Pairing of 5 active electrons in levels of a periodic 4×4 tight-binding lattice: quasi-spin bounds

The model keeps four levels at ε = 0, 2, 4, 6 (in model units), with room for 1, 4, 6, 4 time-reversed pairs. Of the 5 electrons, one in level 3 stays unpaired (seniority 1), and its fixed energy 4 is left out. With p_j pairs in level j, and S₊ = Σ S_j₊ creating a pair in any state,
H = 4 p₂ + 8 p₃ + 12 p₄ − G S₊S₋, G = 0.4.
Bound the lowest energy E in this sector.

Bounds are rounded outwards (lower ones down, upper ones up), and the terms that go into them to the safe side. Gaps come from the printed numbers, unless stated otherwise.

Blocking leaves Ω = 1, 4, 5, 4 places for 2 pairs. The levels are quasi-spins 1/2, 2, 5/2, 2, with S_j₊S_j₋ = p_j(Ω_j − p_j + 1). The Fermi sea p = (1, 1, 0, 0) gives E ≤ 4 − 0.4·(1·1 + 1·4) = 2. The total quasi-spin is ≤ 7, so its Casimir gives S₊S₋ ≤ 2·13 = 26 and E ≥ 4 − 0.4·26 = −6.4. The state φ that attains 26 fills each level to 1/7, and has energy (1/7)·104 − 10.4 ≤ 4.458.

Schur complement. The state φ draws 2 of 14 places without replacement, so its energy variance is (2·12/13)·[960/14 − (104/14)²] ≤ 24.7159. Orthogonal to φ the quasi-spin is ≤ 6, so S₊S₋ ≤ 1·12 and H ≥ 4 − 0.4·12 = −0.8. With φ's energy rounded down, the lower root of (4.4571 − E)(−0.8 − E) = 24.7159 gives E ≥ −3.796.

Cauchy–Schwarz. With weights w = 0.233, 0.389, 0.246, 0.132 of sum 1, S₊S₋ ≤ Σ S_j₊S_j₋/w_j, so H ≥ Σ f_j(p_j) with convex f_j:
f₁ = −(0.4/0.233) p(2 − p), increments −1.717
f₂ = 4 p − (0.4/0.389) p(5 − p), increments −0.113, 1.943, 4.000, 6.057
f₃ = 8 p − (0.4/0.246) p(6 − p), increments −0.130, 3.122, 6.374, 9.626, 12.878
f₄ = 12 p − (0.4/0.132) p(5 − p), increments −0.121, 5.939, 12.000, 18.061
The 2 smallest increments end at −0.130 (next: −0.121) and give p = (1, 0, 1, 0), so E ≥ −1.7168 + 0 − 0.1301 + 0 ≥ −1.847.

Two-level pieces. Write H as a sum of three pieces, each with one step of the spectrum and a share of G, so that E is at least the sum of their minima. With q pairs above level k, a piece is tridiagonal in q, for two quasi-spins that Perron–Frobenius makes maximal.
k | piece | quasi-spins | q | lowest ≥
1 | 4 q − 0.176 S₊S₋ | 1/2, 13/2 | 1 to 2 | 1.2425
2 | 4 q − 0.22 S₊S₋ | 5/2, 9/2 | 0 to 2 | −2.8390
3 | 4 q − 0.004 S₊S₋ | 5, 2 | 0 to 2 | −0.0723
Piece 1 has diagonal (1.536, 3.776) and off-diagonal −0.176·(√24). Shifted by −1.2425, its pivots are 0.294, 0.00054 > 0.
Piece 2 has diagonal (−1.76, 0.92, 4.48) and off-diagonal −0.22·(√72, √80). Shifted by 2.8390, its pivots are 1.08, 0.529, 0.0043 > 0.
Piece 3 has diagonal (−0.072, 3.944, 7.976) and off-diagonal −0.004·(√72, √60). Shifted by 0.0723, its pivots are 0.000300, 0.176, 8.0 > 0.
Summing all three, E ≥ −1.669.

Barta. No off-diagonal element of H is positive, so E is at least the least local energy Hψ/ψ of any ψ > 0. With the amplitude Π x_j^p_j on each placement of the 2 pairs, Hψ/ψ = Σ 2ε_j p_j − G[2 + (Σ p_j/x_j)(Σ (Ω_j − p_j) x_j)]. For x = 1, 0.3265, 0.1663, 0.1137, the five lowest of the 9 fillings p and the highest are
(1, 1, 0, 0): 4 − 0.4·(2 + 4.0628·2.2658) ≥ −0.483
(0, 0, 2, 0): 16 − 0.4·(2 + 12.0265·3.2597) ≥ −0.482
(0, 0, 0, 2): 24 − 0.4·(2 + 17.5902·3.3649) ≥ −0.476
(0, 0, 1, 1): 20 − 0.4·(2 + 14.8084·3.3123) ≥ −0.420
(0, 1, 1, 0): 12 − 0.4·(2 + 9.0761·3.0995) ≥ −0.053
(1, 0, 0, 1): 12 − 0.4·(2 + 9.7951·2.4786) ≥ 1.488
So E ≥ −0.483.

The projected BCS state (S₁₊ + 0.33 S₂₊ + 0.15 S₃₊ + 0.099 S₄₊)²|blocked⟩/2! has a squared norm of about 0.735, the t² coefficient of (1 + t) (1 + 0.1089 t)⁴ (1 + 0.0225 t)⁵ (1 + 0.009801 t)⁴. It has ⟨p⟩ ≈ 0.799, 0.877, 0.240, 0.0842 and, from unrounded values, Σ 2ε_j⟨p_j⟩ ≤ 6.4341 and ⟨S₊S₋⟩ ≥ 16.39897, so E ≤ 6.4341 − 0.4·16.39897 ≤ −0.1254. Barta's least and greatest local energies Hψ/ψ for a converged ψ > 0 (9 components, 10 ms) give −0.1400 ≤ E ≤ −0.1399, with ⟨p⟩ ≈ 0.800, 0.876, 0.242, 0.0818. That upper bound is a gain of 2.1399 on the sea, of which this projected state misses 0.68%.

The column G = 0.4 gives the gap from each lower bound above to −0.1399, as a share of that gain. The other two use their own gains, and retuned, unrounded bounds.
method | G = 0.1 | G = 0.4 | G = 1.6 | time
Casimir | 1868% | 293% | 41% | <1 ms
Schur | 2555% | 171% | 2.9% | <1 ms
Cauchy–Schwarz | 426% | 80% | 14% | 40 ms
two-level pieces | 374% | 71% | 3.5% | 50 ms
Barta | 89% | 16% | 0.37% | 20 ms